The spin of four strongly repelling electrons on a seven-site cluster with 11 bonds

The seven sites have one orbital each, and the 11 bonds are 1–2–3–4–5–6, 1–6, 2–5, 3–5, 3–7, 4–7 and 5–7. The Hamiltonian is H = −t Σ hᵢⱼ + U Σ nᵢ↑nᵢ↓, where hᵢⱼ = Σσ (c†ᵢσ cⱼσ + h.c.) hops along a bond. Here t = −1, so energies are in units of |t|.

This finite Hubbard model holds four electrons, and E(S) is its lowest energy with total spin S. Which spin does the ground state have at large U, and from which U on can that be proved?

Each U that suffices for the proof is rounded up, as are bounds marked ≤. Ratios come from the printed numbers.

The one-electron levels are −2.2366, −1.2865, −1, −0.5755, 0.2535, 1.3716 and 3.4736. The fully polarized state fills the lowest four, for an energy of −5.0986 at any U. Let T be the hopping, P project on states with no doubly occupied site, and Q = 1 − P. At U = ∞ only PTP is left.

S | multiplets in P | in Q | lowest of T | lowest of PTP
0 | 70 | 126 | −7.0462 | −4.83656
1 | 105 | 105 | −6.7597 | −5.32134
2 | 35 | 0 | −5.0986 | −5.09865

The triplet wins at U = ∞, and since that state feels no repulsion, its energy E* ≈ −5.32134 is an upper bound at every U. For another spin, let γ be the height of PTP above E*, and κ the depth of T below E*, so that Q(H − E*)Q ≥ U − κ. With B = QTP, the Schur complement shows that this spin lies above E* once U > κ + ‖B(PTP − E*)⁻¹B†‖, and more crudely once U > κ + ‖B‖²/γ. For S = 0 the crude value is about 1.7249 + 20.976/0.48478. Keeping all of QHQ gives the exact U at which the spin passes E*. Each value is rounded up and verified (0.03 s in all), and covers every larger U. S = 2 has no states in Q, and stays above E*.

S | κ | γ | ‖B‖² | U that suffices: crude | with the resolvent | with all of QHQ
0 | 1.7249 | 0.48478 | 20.976 | 45.0 | 15.7 | 10.9

So the ground state is a triplet for every U ≥ 10.9. The crude test asks for 4.1 times that, and the resolvent for 1.44 times. The triplet's own energy is lower at finite U, and an upper bound found at one U holds for all smaller U. Using it in place of E* extends the proof a step at a time.

from U | E(1) ≤ | first other spin to reach it | proved down to U
10.9 | −5.6372 | 0 | 5.48
5.48 | −5.8586 | 0 | 3.6
3.6 | −6.0213 | 0 | 2.63
2.63 | −6.1448 | 0 | 2.02
2.02 | −6.2436 | 0 | 1.6
1.6 | −6.3238 | 0 | 1.3
1.3 | −6.3885 | 0 | 1.07
1.07 | −6.4427 | 0 | 0.89

Together these prove S = 1 for all U ≥ 0.89, where we stop. Uncertified values of E(S) − E*, for the spins that depend on U, are:

U | S = 0 | S = 1
0.5 | −1.341 | −1.276
1 | −1.086 | −1.139
2 | −0.827 | −0.926
5 | −0.363 | −0.572
10 | −0.032 | −0.340
20 | 0.200 | −0.185
50 | 0.365 | −0.077

Other electron numbers N < 7 go the same way.

N | E* | other S | κ | γ | ‖B‖² | U with the resolvent | with all of QHQ
2 | −3.7033 (S = 0) | 1 | −0.1802 | 0.1802 | 0.00 | 0 | 0
3 | −4.5348 (S = 1/2) | 3/2 | −0.0117 | 0.0117 | 0.00 | 0 | 0
5 | −4.8711 (S = 3/2) | 1/2 | 3.1751 | 0.1717 | 21.82 | 33.5 | 28.5
5 | the same | 5/2 | −0.0260 | 0.0260 | 0.00 | 0 | 0
6 | −3.4736 (S = 3) | 0 | 5.5726 | 0.1967 | 24.26 | 43.7 | 36.9
6 | the same | 1 | 5.1481 | 0.0369 | 21.02 | 151 | 145
6 | the same | 2 | 3.6081 | 0.0210 | 15.44 | 144 | 139